The fourth electron miniband of a GaAs/AlGaAs superlattice with seven layers in 28 nm

At zero in-plane momentum, an electron's envelope u(z) has H = −(d/dz) p (d/dz) + V, with p = (38.1/m) meV nm² for a relative mass m. These model layers repeat without end:

layer | material | d (nm) | V (meV) | m
1 | Al0.2Ga0.8As | 2 | 165 | 0.084
2 | GaAs | 8 | 0 | 0.067
3 | Al0.4Ga0.6As | 2.5 | 330 | 0.1
4 | GaAs | 5 | 0 | 0.067
5 | Al0.4Ga0.6As | 3 | 330 | 0.1
6 | GaAs | 6 | 0 | 0.067
7 | Al0.1Ga0.9As | 1.5 | 85 | 0.075

Enclose miniband 4 for all Bloch vectors, in meV.

All bounds are rounded outwards (lower ones down, upper ones up). Widths, gaps and percentages come from the printed bounds.

A free (Neumann) cut lets u jump, so it can only lower the levels. A hard (Dirichlet) one forces u = 0, and can only raise them. Neither leaves any dependence on the Bloch vector. Cutting all seven interfaces leaves boxes with levels V + p(jπ/d)², from j = 0 if free and j = 1 if hard. Here p ≈ 453.6, 568.66, 381.0, 568.66, 381.0, 568.66, 508.0 and pπ²/d² ≈ 1119, 87.69, 601.7, 224.5, 417.8, 155.9, 2228. Rounded outwards, the free levels start 0, 0, 0, 85, 87 and the hard ones 88, 156, 225, 351, 624.

Cutting through the middles of layers 1, 3 and 5 leaves three wells.

between layers | lowest free levels ≥ | lowest hard levels ≤
1 and 3 | 30.8, 133.2, 314.4 | 51.7, 208.7, 474.4
3 and 5 | 72.6, 275.9 | 94.9, 387.4
5 and 1 | 46.2, 167.0 | 61.5, 243.5

Sorted, these put miniband 4 in [133.2, 208.7] and miniband 5 above 167.0, which doesn't separate them.

Each level is certified by a count. A layer's solution with end values u and w gives ⟨H − E⟩ = a(u² + w²) − 2buw, where q = √(|E − V|/p), a = pq cot qd and b = pq/sin qd (hyperbolic if E < V). Adding these forms gives an exact Schur complement, a cyclic matrix in which neighbouring interfaces couple by −b (the last by +b if u is antiperiodic). So the levels below E number Σ ⌊qd/π⌋, over layers with E > V, plus that matrix's negative pivots (Wittrick–Williams).

By Floquet theory the bottom of miniband 4 is the fourth antiperiodic level. At E = 151.9, with p and q unrounded in the later columns:

layer | E − V | q | qd | a | b
1 | −13.1 | 0.1699 | 0.340 | 235.4525 | 222.4772
2 | 151.9 | 0.5168 | 4.135 | 191.5875 | −350.8343
3 | −178.1 | 0.6837 | 1.709 | 278.1378 | 97.4913
4 | 151.9 | 0.5168 | 2.584 | −471.4952 | 555.5958
5 | −178.1 | 0.6837 | 2.051 | 269.2517 | 68.1203
6 | 151.9 | 0.5168 | 3.101 | −7240.5102 | 7246.4727
7 | 66.9 | 0.3629 | 0.544 | 304.5367 | 355.9885

From the interface before layer 1, the diagonal is 539.9892, 427.0400, 469.7253, −193.3574, −202.2435, −6971.2585, −6935.9735 and the corner entry 355.9885. These rounded entries have pivots 540, 335, 103, −286, 878, −6977, 0.22, of the same signs as the exact ones, so the count is 1 + 2 = 3 and the bottom is above 151.9.

The top of miniband 4 is the fourth periodic level. At E = 154:

layer | E − V | q | qd | a | b
1 | −11 | 0.1557 | 0.311 | 234.072 | 223.160
2 | 154 | 0.5204 | 4.163 | 181.113 | −346.951
3 | −176 | 0.6797 | 1.699 | 276.864 | 97.967
4 | 154 | 0.5204 | 2.602 | −494.125 | 575.962
5 | −176 | 0.6797 | 2.039 | 267.877 | 68.572
6 | 154 | 0.5204 | 3.122 | −15405.276 | 15408.118
7 | 69 | 0.3685 | 0.553 | 303.443 | 356.552

From the interface before layer 1, the diagonal is 537.515, 415.185, 457.977, −217.261, −226.248, −15137.399, −15101.833 and the corner entry −356.552. These rounded entries have pivots 538, 323, 84.8, −330, 778, −15143, −0.22, of the same signs as the exact ones, so the count is 1 + 3 = 4 and the top is below 154.

Bisecting on the same count gives the levels for each choice of cut:

cut at | bottom ≥ | top ≤ | excess over the last row's width | time
every interface | 85 | 351 | 1.3×10⁴% | –
every barrier | 133.2 | 208.7 | 3495% | 1.0 s
middle of layer 1 only | 141.9 | 194.5 | 2405% | 0.2 s on average
middle of layer 2 only | 84.2 | 177.4 | 4338% | –
middle of layer 3 only | 145.7 | 159.2 | 543% | –
middle of layer 4 only | 83 | 214 | 6138% | –
middle of layer 5 only | 151.14 | 154.50 | 60% | –
middle of layer 6 only | 84 | 200 | 5424% | –
middle of layer 7 only | 139.1 | 167.0 | 1229% | –
no cut | 151.90 | 154.00 | – | 0.2 s

The free cut in layer 1 loses about 10 at the bottom. Adding γu² just after it and subtracting γu² just before it changes nothing in the uncut crystal, but makes the bound 147.70 at γ = 40, 151.90 at γ = 80 and 125.17 at γ = 160 meV nm. These γ are chosen from the uncut crystal's edge state, as about half, once and twice its p(du/dz)/u ≈ 80.1 there.

With no cut, the bottom is also at most 151.91 and the top at least 153.99, so the width lies in [2.08, 2.10]. Miniband 3 ends in [83.60, 83.61], so the gap below lies in [68.29, 68.31]. Miniband 5 starts in [213.94, 213.95], so the gap above lies in [59.94, 59.96].